Spin conditions in density-matrix bounds: NiO₂, (12e, 8o)

The model geometry, chosen for the triplet, is linear, with these bond lengths in Å: each Ni–O 1.61. H is the Coulomb Hamiltonian of 12 electrons in the 8 natural orbitals of a CASSCF/def2-SVP solution, averaged equally over ³B₂g and ⁵Ag, with 16 inner orbitals (5 ag, 5 b₁u, 3 b₂u, 3 b₃u) kept full. This finite model is defined by its integrals in double precision, and its lower bounds say nothing about the continuum.

Orbitals (D2h labels; main atomic weights):
1 (ag): Ni 3dδ
2 (ag): σ(Ni–O); O 2p 67%, Ni 3d 30%
3 (b₂g): π(Ni–O); Ni 3d 66%, O 2p 34%
4 (b₃g): π(Ni–O); Ni 3d 68%, O 2p 32%
5 (b₁g): Ni 3dδ
6 (b₂g): π*(Ni–O); O 2p 65%, Ni 3d 34%
7 (ag): σ*(Ni–O); Ni 3d 65%, O 2p 27%
8 (b₃g): π*(Ni–O); O 2p 67%, Ni 3d 31%

The determinant Φ with occupations |22222110⟩ and unpaired spins up lies at −1655.8133 hartree. E is H's lowest triplet eigenvalue, in millihartree (mEh) from there, and −E will be called the correlation energy. How much does each way of imposing the spin tighten the lower bound, and can the bounds order the triplet and the quintet of this H?

Energy bounds are rounded outwards (lower ones down, upper ones up). The gaps and percentages that follow come from the printed numbers.

⟨H⟩ is linear in the one- and two-electron density matrices (the moments), so its minimum under conditions that every state obeys is a lower bound, here certified in interval arithmetic. The minimizing moments are called the optimum. With annihilators a, occupations n = a†a and their total N, ⟨B†B⟩ ≥ 0 for any linear combination B of monomials aa (D), a†a† (Q) or a†a (G). For aaa (T1) or a†aa (T2), the three-electron terms cancel in ⟨B†B + BB†⟩ ≥ 0. T2′ is ⟨B†B + CC†⟩ ≥ 0, where C is of type a†aa and B adds single annihilators to it.

Full CI (96 ³B₂g functions) gives a state Ψ with the leading weights |22222110⟩ 0.776, |22202112⟩ 0.046, |22112211⟩ 0.032, |22212111⟩ 0.032, |22122210⟩ 0.023, |21122220⟩ 0.014 and occupations 1.979, 1.950, 1.902, 1.790, 1.968, 1.091, 1.077, 0.242. Another triplet lies only about 5.6 mEh higher, so an optimum may resemble a mixture of states more than Ψ. Ψ proves E ≤ −199.21 and is numerically exact, so a lower bound's gap to that is its own slack. The lowest singlet (¹Ag, led by |22222020⟩ 0.674, |22212021⟩ 0.071) is at most −197.3 and the lowest quintet (⁵Ag, led by |22221111⟩ 0.886, |21121221⟩ 0.024) is at most −174.72.

With only ⟨X(N − 12)⟩ = 0, for X = 1 or a†a, every spin is admitted. ⟨X(S_z − 1)⟩ = 0 admits every S ≥ 1. ⟨S²⟩ = 2 on spin-averaged moments admits mixtures, such as 2/3 singlet and 1/3 quintet (2/3×0 + 1/3×6 = 2). Those trial states give 2/3×(−197.3) + 1/3×(−174.72) ≈ −189.8, which is above E, so this mixture does no harm. One can also fix ⟨S²⟩ together with any S_z of the triplet. In the top component, S_z = 1, which is Ψ's and has 7 ↑ and 5 ↓ electrons, ⟨S₋S₊⟩ = 2 − 1×2 = 0, so ⟨XS₊⟩ = 0 as well.

Lower bounds on E, with gaps over the correlation energy (– was not run):
imposed | moments | DQG | DQG+T1 | DQG+T1+T2′ | seconds | ⟨S²⟩ at DQG
no spin | 319 | −236.3 (19%) | −232.6 (17%) | −215.63 (8.2%) | 0.1/0.3/1.5 | 2.64
S², averaged | 319 | −234.5 (18%) | −232.6 (17%) | −215.34 (8.1%) | 0.08/0.2/1.3 | 2.00
S_z = 1 alone | 804 | −220.7 (11%) | −220.1 (10%) | – | 0.5/0.9 | 2.54
S², S_z = 0 | 804 | −233.8 (17%) | −232.0 (16%) | – | 0.5/1.2 | 2.00
S², S_z = 1, S₊ | 804 | −218.18 (9.5%) | −217.34 (9.1%) | −206.06 (3.4%) | 0.7/1.3/8.8 | 2.00

The top component closes 46% of the averaged DQG gap.

With S_z = 1 alone, the DQG optimum breaks ⟨XS₊⟩ = 0 for X = a†₆↓a₆↑.
term of XS₊ | Ψ | that optimum
a†₁↑a†₆↓a₆↑a₁↓ | 0.000 | 0.003
a†₂↑a†₆↓a₆↑a₂↓ | −0.001 | 0.002
a†₃↑a†₆↓a₆↑a₃↓ | 0.000 | −0.004
a†₄↑a†₆↓a₆↑a₄↓ | 0.003 | 0.016
a†₅↑a†₆↓a₆↑a₅↓ | 0.000 | 0.007
n₆↓ − n₆↑n₆↓ | 0.001 | 0.062
a†₆↓a†₇↑a₇↓a₆↑ | 0.002 | 0.030
a†₆↓a†₈↑a₈↓a₆↑ | −0.005 | 0.040
sum | 0.000 | 0.156

Even in the top component, the DQG optimum violates T1, for example on orbitals 3, 4 [π(Ni–O)] and 8 [π*(Ni–O)]. For B = a₈↓a₄↓a₃↓ (braces are anticommutators), {B†, B} = n₃↓n₄↓n₈↓ + (1−n₃↓)(1−n₄↓)(1−n₈↓) = 1 − n₃↓ − n₄↓ − n₈↓ + n₃↓n₄↓ + n₃↓n₈↓ + n₄↓n₈↓ has the mean 0.009 in Ψ, but −0.009 in that optimum. Alone, this inequality gives E ≥ −218.14, closing 0.2% of the gap.

There too, the DQG optimum violates T2, for example on orbitals 4 [π(Ni–O)] and 6, 8 [π*(Ni–O)]. For B = a†₆↓a₈↓a₄↓, {B†, B} = n₄↓(1−n₆↓)n₈↓ + (1−n₄↓)n₆↓(1−n₈↓) = n₆↓ − n₄↓n₆↓ + n₄↓n₈↓ − n₆↓n₈↓ has the mean 0.014 in Ψ, but −0.008 in that optimum. Alone, this inequality gives E ≥ −218.16, closing 0.1% of the gap.

With averaged moments, the DQG optimum violates T1, for example on orbitals 3 [π(Ni–O)] and 6 [π*(Ni–O)]. For B = a₆↓a₆↑a₃↑, {B†, B} = n₃↑n₆↑n₆↓ + (1−n₃↑)(1−n₆↑)(1−n₆↓) = 1 − n₃↑ − n₆↑ − n₆↓ + n₃↑n₆↑ + n₃↑n₆↓ + n₆↑n₆↓ has the mean 0.057 in the averaged Ψ, but −0.042 in that optimum.

The quintet is bounded with averaged moments and ⟨S²⟩ = 6. With the top component's bounds and the two trial energies, that encloses its height above the triplet.
conditions | quintet ≥ | at least | at most
DQG | −190.08 | −190.08 − (−199.21) = 9.13 | −174.72 − (−218.18) = 43.46
DQG+T1 | −190.08 | −190.08 − (−199.21) = 9.13 | −174.72 − (−217.34) = 42.62
DQG+T1+T2′ | −179.68 | −179.68 − (−199.21) = 19.53 | −174.72 − (−206.06) = 31.34
DQG proves that the triplet is the lower of the two in these orbitals, and the last rung pins the splitting to a width of 11.81, or 48% of the trial energies' difference.